Deep tunnelling of SiCl₃ in trichloro(vinyl)silane

The SiCl₃ group of trichloro(vinyl)silane (SMILES C=C[Si](Cl)(Cl)Cl) turns about its Si–C bond. In cm⁻¹, on 2π-periodic functions,

H = −1.15 d²/dφ² + V, V = 547(1 − cos 3φ)/2 − 16(1 − cos 6φ)/2.

V was fitted to MP2/def2-TZVP energies along a relaxed scan, and F = 1.15 comes from the reduced moment of inertia; the rounded numbers define H.

The ground state, of energy E₀, has period 2π/3. The lowest level whose state gains a phase exp(2πi/3) over that angle lies higher by δ. Bound δ without subtracting two energies. All claims are about this model, not about experiment.

Bounds on E₀, δ and the integrals M and R are rounded outwards (lower ones down, upper ones up), but the tabulated q± and ψ± to the nearest. Ratios, percentages and bounds on δ come from the printed numbers.

Put θ = 3φ, let ψ be the ground state, and write M = ∫ψ² dθ and R = ∫ψ⁻² dθ over one period. Write the other state as fψ, with f(θ + 2π) = exp(2πi/3)f(θ). Then δ = min 10.35∫ψ²|f′|²/∫ψ²|f|². Over any period f changes by √3|f|, so by Cauchy–Schwarz 3|f|² ≤ R∫ψ²|f′|², and δ ≥ 31.05/(MR). Since 4·16 < 547, V rises all the way from θ = 0 to π, and ψ falls. Now try f = 1 + (exp(2πi/3) − 1)t, with t(θ) = R⁻¹∫₀^θ ψ⁻². It has |f|² = 1 − 3t(1 − t), and ψ²t ≤ θ/R up to π, so ∫ψ²|f|² ≥ M − 3π²/R and δ ≤ 31.05/(MR − 3π²).

A rough E₀ is enough. With c = cos θ, exp(3.3c) has local energy 144.7885 − 239.345c + 128.7115c² ≥ 33.5, which is Barta's lower bound. The state cos^12(θ/2) has ⟨c⟩ = 12/13 and energy 10.35·12²/92 + 547/26 − 16·25/(13·14) ≈ 16.20 + 21.04 − 2.20. So 33.5 ≤ E₀ ≤ 35.1.

Start at the barrier top with ψ = 1, ψ′ = 0, and follow ψ″ = qψ, q = (V − E₀)/10.35, into the well. By Sturm's comparison a larger q makes ψ larger. On 6 steps of 30°, use q₊ = (max V − 33.5)/10.35 or q₋ = (min V − 35.1)/10.35, with values of ψ± at each step's end:

θ | V | q₋ | q₊ | ψ₋ | ψ₊
180° to 150° | 547.0 to 506.4 | 45.53 | 49.61 | 17.1 | 20.0
150° to 120° | 506.4 to 398.3 | 35.09 | 45.69 | 407 | 703
120° to 90° | 398.3 to 257.5 | 21.49 | 35.24 | 5240 | 16800
90° to 60° | 257.5 to 124.8 | 8.662 | 21.64 | 31200 | 218000
60° to 30° | 124.8 to 32.6 | −0.2375 | 8.816 | 78800 | 1320000
30° to 0° | 32.6 to 0.0 | −3.391 | −0.08289 | held | 3380000

The first entries are cosh(6.748π/6) and cosh(7.044π/6). ψ₋ is held constant from the step on which it would turn down, since the true ψ keeps rising. Integrating exactly, M ≤ 2∫ψ₊² ≤ 6.71×10¹² and R ≤ 2∫ψ₋⁻² ≤ 0.297, which already proves δ ≥ 1.55×10⁻¹¹ cm⁻¹. The table refines the steps, and its starred rows use 34.936 ≤ E₀ ≤ 34.938, from 13 plane waves and a Schur complement.

steps | M | R | δ | upper/lower | time
6 | [1.02×10¹⁰, 6.71×10¹²] | [0.283, 0.297] | [1.55×10⁻¹¹, 1.08×10⁻⁸] | 700 | 2 ms
20 | [1.20×10¹¹, 8.84×10¹¹] | [0.2841, 0.2859] | [1.22×10⁻¹⁰, 9.11×10⁻¹⁰] | 7.5 | 2 ms
100 | [2.60×10¹¹, 4.22×10¹¹] | [0.28428, 0.28494] | [2.58×10⁻¹⁰, 4.21×10⁻¹⁰] | 1.63 | 8 ms
500 | [3.03×10¹¹, 3.63×10¹¹] | [0.28435, 0.28484] | [3.00×10⁻¹⁰, 3.61×10⁻¹⁰] | 1.20 | 40 ms
2500 | [3.12×10¹¹, 3.52×10¹¹] | [0.28436, 0.28483] | [3.09×10⁻¹⁰, 3.50×10⁻¹⁰] | 1.13 | 200 ms
2500* | [3.159×10¹¹, 3.209×10¹¹] | [0.2847689, 0.2847772] | [3.397×10⁻¹⁰, 3.452×10⁻¹⁰] | 1.016 | 200 ms
20000* | [3.1806×10¹¹, 3.1871×10¹¹] | [0.2847722, 0.2847738] | [3.4211×10⁻¹⁰, 3.4282×10⁻¹⁰] | 1.0021 | 1.3 s

At 2500 steps the rough E₀ accounts for 87% of ln(upper/lower). In the end E₀ is known to 0.002 cm⁻¹ and δ to 7.1×10⁻¹³, or 0.21% of itself; subtraction would need both levels to 15 digits (uncertified, it gives 3.4246×10⁻¹⁰). Half a tunnelling period of the SiCl₃ group in trichloro(vinyl)silane is about 0.049 s. Mathieu's deep-well formula 62.1·√(2/π)·s^(3/4)·exp(−4√s), with s = 547/10.35 ≈ 52.8502 and the term −16(1 − cos 6φ)/2 ignored, gives 2.28×10⁻¹⁰, or 0.666 times the lower bound.

Gaps and ratios use the printed bounds unless stated. Intermediate decimals and uncertified values are each rounded from full precision. The final bounds are the row with 20000 steps, and the worked staircase is the first row.